From DQG towards DQG+T1+T2, one inequality at a time: H₂AsBr with As–H at 2.6 Å, (4e, 4o)

The model geometry is Cs, with these bond lengths in Å: As–Br 2.35; each As–H 1.53. Angles: H1–As–H2 91°, H1–As–Br 95°. From there As–H1 and As–H2 are set to 2.6 Å, the pieces moving rigidly. H is the Coulomb Hamiltonian of 4 electrons in the 4 natural orbitals of a ¹A′ CASSCF/cc-pVDZ solution, with 33 inner orbitals (24 a′, 9 a″) kept full. This finite model is defined by its integrals in double precision, and its lower bounds say nothing about the continuum.

Orbitals (Cs labels; main atomic weights):
1 (a′): σ(As–H); As 4p 49%, H 1s 49%
2 (a″): σ(As–H); H 1s 50%, As 4p 48%
3 (a′): σ*(As–H); H 1s 50%, As 4p 47%
4 (a″): σ*(As–H); H 1s 50%, As 4p 48%

The determinant Φ with occupations |2200⟩ lies at −4807.4756 hartree. E is H's lowest singlet eigenvalue, in millihartree (mEh) from there, and −E will be called the correlation energy. Starting from the DQG lower bound, how much does each short violated inequality of type T1 or T2 buy?

Energy bounds are rounded outwards (lower ones down, upper ones up). The gaps and percentages that follow come from the printed numbers.

⟨H⟩ is linear in the one- and two-electron density matrices (the moments), so its minimum under conditions that every state obeys is a lower bound, here certified in interval arithmetic. The minimizing moments are called the optimum. With annihilators a, occupations n = a†a and their total N, ⟨B†B⟩ ≥ 0 for any linear combination B of monomials aa (D), a†a† (Q) or a†a (G). For aaa (T1) or a†aa (T2), the three-electron terms cancel in ⟨B†B + BB†⟩ ≥ 0. The moments are spin-invariant, and obey the sum rules ⟨X(N − 4)⟩ = ⟨XS_z⟩ = 0 for X = 1 or a†a.

Full CI (12 ¹A′ functions) gives a state Ψ with the leading weights |2200⟩ 0.682, |1111⟩ 0.137, |2002⟩ 0.061, |0220⟩ 0.061, |0022⟩ 0.028, |2020⟩ 0.016 and occupations 1.655, 1.654, 0.346, 0.345. Ψ proves E ≤ −136.6931 and is numerically exact, so a lower bound's gap to that is its own slack. DQG gives E ≥ −139.41, a gap of 2.0% of the correlation energy, and DQG+T1+T2 gives E ≥ −136.7574 (0.047%, in 0.04 s). Each step below finds a few monomials that expose a violation in the last optimum, imposes the condition on all their combinations (a small block of its matrix), and minimizes again. Progress is given as a share of the way from DQG to DQG+T1+T2. Moments are uncertified, and those of the DQG optimum include the occupations 1.644, 1.645, 0.355, 0.357.

Step 1. The optimum violates T1 on orbitals 2 [σ(As–H)] and 3, 4 [σ*(As–H)]. Take B₁ = a₃↓a₃↑a₂↑ and B₂ = a₄↓a₄↑a₂↑ (braces are anticommutators).
rounded mean of | Ψ | DQG
{B₁†, B₁} = n₂↑n₃↑n₃↓ + (1−n₂↑)(1−n₃↑)(1−n₃↓) = 1 − n₂↑ − n₃↑ − n₃↓ + n₂↑n₃↑ + n₂↑n₃↓ + n₃↑n₃↓ | 0.122 | 0.147
{B₂†, B₂} = n₂↑n₄↑n₄↓ + (1−n₂↑)(1−n₄↑)(1−n₄↓) | 0.031 | −0.001
{B₁†, B₂} = [n₂↑ + (1−n₂↑)]a†₃↑a†₃↓a₄↓a₄↑ = a†₃↑a†₃↓a₄↓a₄↑ | 0.061 | 0.063
The last column's −0.001 for B₂ is already impossible, and the cross term makes it worse. For B = B₁ − 2B₂, ⟨B†B + BB†⟩ = 0.147 − 4×0.001 − 4×0.063 = −0.109, against 0.002 in Ψ. Then E ≥ −138.38, up by 1.03, and 39% of the way.

Step 2. The optimum violates T1 on orbitals 1, 2 [σ(As–H)] and 4 [σ*(As–H)]. Take B₁ = a₄↑a₁↓a₁↑ and B₂ = a₄↑a₂↓a₂↑.
rounded mean of | Ψ | after step 1
{B₁†, B₁} = n₁↑n₁↓n₄↑ + (1−n₁↑)(1−n₁↓)(1−n₄↑) = 1 − n₁↑ − n₁↓ − n₄↑ + n₁↑n₁↓ + n₁↑n₄↑ + n₁↓n₄↑ | 0.122 | 0.134
{B₂†, B₂} = n₂↑n₂↓n₄↑ + (1−n₂↑)(1−n₂↓)(1−n₄↑) | 0.031 | 0.014
{B₁†, B₂} = [n₄↑ + (1−n₄↑)]a†₁↑a†₁↓a₂↓a₂↑ = a†₁↑a†₁↓a₂↓a₂↑ | 0.061 | 0.072
In the last column the cross term's size exceeds the Cauchy–Schwarz limit √(0.134×0.014) = 0.043. For B = B₁ − 2B₂, ⟨B†B + BB†⟩ = 0.134 + 4×0.014 − 4×0.072 = −0.098, against 0.002 in Ψ. Then E ≥ −138.02, up by 0.36, and 52% of the way.

Step 3. The optimum violates T2 on orbitals 1, 2 [σ(As–H)] and 3, 4 [σ*(As–H)]. Take B₁ = a†₄↓a₃↑a₂↓ and B₂ = a†₃↓a₃↑a₁↓.
rounded mean of | Ψ | after step 2
{B₁†, B₁} = n₂↓n₃↑(1−n₄↓) + (1−n₂↓)(1−n₃↑)n₄↓ = n₄↓ + n₂↓n₃↑ − n₂↓n₄↓ − n₃↑n₄↓ | 0.124 | 0.138
{B₂†, B₂} = n₁↓n₃↑(1−n₃↓) + (1−n₁↓)(1−n₃↑)n₃↓ | 0.059 | 0.039
{B₁†, B₂} = −[n₃↑ + (1−n₃↑)]a†₂↓a†₃↓a₄↓a₁↓ = −a†₂↓a†₃↓a₄↓a₁↓ | 0.084 | 0.089
In the last column the cross term's size exceeds the Cauchy–Schwarz limit √(0.138×0.039) = 0.073. For B = B₁ − 2B₂, ⟨B†B + BB†⟩ = 0.138 + 4×0.039 − 4×0.089 = −0.062, against 0.024 in Ψ. Then E ≥ −137.70, up by 0.32, and 64% of the way.

Step 4. The optimum violates T1 on orbitals 1, 2 [σ(As–H)] and 3, 4 [σ*(As–H)]. Take B₁ = a₃↑a₁↓a₁↑ and B₂ = a₄↓a₂↑a₁↑.
rounded mean of | Ψ | after step 3
{B₁†, B₁} = n₁↑n₁↓n₃↑ + (1−n₁↑)(1−n₁↓)(1−n₃↑) = 1 − n₁↑ − n₁↓ − n₃↑ + n₁↑n₁↓ + n₁↑n₃↑ + n₁↓n₃↑ | 0.0310 | 0.0346
{B₂†, B₂} = n₁↑n₂↑n₄↓ + (1−n₁↑)(1−n₂↑)(1−n₄↓) | 0.0016 | −0.0004
{B₁†, B₂} = [n₁↑ + (1−n₁↑)]a†₁↓a†₃↑a₄↓a₂↑ = a†₁↓a†₃↑a₄↓a₂↑ | −0.0071 | −0.0090
The last column's −0.0004 for B₂ is already impossible, and the cross term makes it worse. For B = B₁ + 3B₂, ⟨B†B + BB†⟩ = 0.0346 − 9×0.0004 − 6×0.0090 = −0.0230, against 0.0028 in Ψ. Then E ≥ −137.58, up by 0.12, and 69% of the way.

Step 5. The optimum violates T1 on orbitals 1, 2 [σ(As–H)] and 3, 4 [σ*(As–H)]. Take B₁ = a₄↑a₁↓a₁↑ and B₂ = a₃↑a₂↓a₁↑.
rounded mean of | Ψ | after step 4
{B₁†, B₁} = n₁↑n₁↓n₄↑ + (1−n₁↑)(1−n₁↓)(1−n₄↑) = 1 − n₁↑ − n₁↓ − n₄↑ + n₁↑n₁↓ + n₁↑n₄↑ + n₁↓n₄↑ | 0.1218 | 0.1478
{B₂†, B₂} = n₁↑n₂↓n₃↑ + (1−n₁↑)(1−n₂↓)(1−n₃↑) | 0.0783 | 0.0762
{B₁†, B₂} = [n₁↑ + (1−n₁↑)]a†₁↓a†₄↑a₃↑a₂↓ = a†₁↓a†₄↑a₃↑a₂↓ | −0.0977 | −0.1079
For B = 2B₁ + 3B₂, the last column gives ⟨B†B + BB†⟩ = 4×0.1478 + 9×0.0762 − 12×0.1079 = −0.0178, against 0.0195 in Ψ. Then E ≥ −137.54, up by 0.04, and 70% of the way.

Step 6. The optimum violates T1 on orbitals 1, 2 [σ(As–H)] and 3, 4 [σ*(As–H)]. Take B₁ = a₄↓a₄↑a₁↑, B₂ = a₃↓a₃↑a₁↑ and B₃ = a₄↓a₂↑a₁↑.
rounded mean of | Ψ | after step 5
{B₁†, B₁} = n₁↑n₄↑n₄↓ + (1−n₁↑)(1−n₄↑)(1−n₄↓) = 1 − n₁↑ − n₄↑ − n₄↓ + n₁↑n₄↑ + n₁↑n₄↓ + n₄↑n₄↓ | 0.1219 | 0.1427
{B₂†, B₂} = n₁↑n₃↑n₃↓ + (1−n₁↑)(1−n₃↑)(1−n₃↓) | 0.0310 | 0.0356
{B₃†, B₃} = n₁↑n₂↑n₄↓ + (1−n₁↑)(1−n₂↑)(1−n₄↓) | 0.0016 | 0.0012
{B₁†, B₂} = [n₁↑ + (1−n₁↑)]a†₄↑a†₄↓a₃↓a₃↑ = a†₄↑a†₄↓a₃↓a₃↑ | 0.0614 | 0.0710
{B₁†, B₃} = [n₁↑n₄↓ − (1−n₁↑)(1−n₄↓)]a†₄↑a₂↑ = −(1 − n₁↑ − n₄↓)a†₄↑a₂↑ | 0.0002 | 0.0002
{B₂†, B₃} = [n₁↑ + (1−n₁↑)]a†₃↑a†₃↓a₄↓a₂↑ = a†₃↑a†₃↓a₄↓a₂↑ | 0.0001 | −0.0026
For B = B₁ − 2B₂ − 2B₃, the last column gives ⟨B†B + BB†⟩ = 0.1427 + 4×0.0356 + 4×0.0012 − 4×0.0710 − 4×0.0002 − 8×0.0026 = −0.0157, against 0.0067 in Ψ. Then E ≥ −137.53, up by 0.01, and 71% of the way.

Step 7. The optimum violates T1 on orbitals 2 [σ(As–H)] and 3, 4 [σ*(As–H)]. Take B₁ = a₄↓a₃↑a₂↑ and B₂ = a₄↑a₃↑a₂↓.
rounded mean of | Ψ | after step 6
{B₁†, B₁} = n₂↑n₃↑n₄↓ + (1−n₂↑)(1−n₃↑)(1−n₄↓) = 1 − n₂↑ − n₃↑ − n₄↓ + n₂↑n₃↑ + n₂↑n₄↓ + n₃↑n₄↓ | 0.0573 | 0.0617
{B₂†, B₂} = n₂↓n₃↑n₄↑ + (1−n₂↓)(1−n₃↑)(1−n₄↑) | 0.0016 | 0.0005
{B₁†, B₂} = [n₃↑ + (1−n₃↑)]a†₂↑a†₄↓a₄↑a₂↓ = a†₂↑a†₄↓a₄↑a₂↓ | 0.0097 | 0.0088
For B = B₁ − 5B₂, the last column gives ⟨B†B + BB†⟩ = 0.0617 + 25×0.0005 − 10×0.0088 = −0.0138, against 0.0003 in Ψ. Then E ≥ −137.51, up by 0.02, and 72% of the way.

Step 8. The optimum violates T1 on orbitals 1, 2 [σ(As–H)] and 3, 4 [σ*(As–H)]. Take B₁ = a₃↓a₃↑a₂↑ and B₂ = a₄↑a₃↓a₁↑.
rounded mean of | Ψ | after step 7
{B₁†, B₁} = n₂↑n₃↑n₃↓ + (1−n₂↑)(1−n₃↑)(1−n₃↓) = 1 − n₂↑ − n₃↑ − n₃↓ + n₂↑n₃↑ + n₂↑n₃↓ + n₃↑n₃↓ | 0.1218 | 0.1418
{B₂†, B₂} = n₁↑n₃↓n₄↑ + (1−n₁↑)(1−n₃↓)(1−n₄↑) | 0.0573 | 0.0621
{B₁†, B₂} = −[n₃↓ + (1−n₃↓)]a†₂↑a†₃↑a₄↑a₁↑ = −a†₂↑a†₃↑a₄↑a₁↑ | 0.0835 | 0.0951
In the last column the cross term's size exceeds the Cauchy–Schwarz limit √(0.1418×0.0621) = 0.0938. For B = 2B₁ − 3B₂, ⟨B†B + BB†⟩ = 4×0.1418 + 9×0.0621 − 12×0.0951 = −0.0151, against 0.0009 in Ψ. Then E ≥ −137.49, up by 0.02, and 72% of the way.

Some later steps, taken in the same way:
step | type | the block's lowest eigenvalue | E ≥ | of the way | gap over −E
10 | T1 | −0.00091 | −137.45 | 74% | 0.55%
15 | T1 | −0.00028 | −137.39 | 76% | 0.51%
20 | T1 | −0.00080 | −137.36 | 77% | 0.49%
30 | T1 | −0.000084 | −137.28 | 80% | 0.43%
35 | T1 | −0.000008 | −137.27 | 81% | 0.42%

At step 10, withdrawing the block of step 1, 2, 3, 4, 5, 6, 7 or 8 would cost under 0.01, under 0.01, under 0.01, 0.07, 0.03, 0.02, under 0.01 or 0.03 mEh. After step 35 the search finds nothing more to add. After step 35, the whole matrices still have an eigenvalue of −0.00053 in T1 and −0.010 in T2.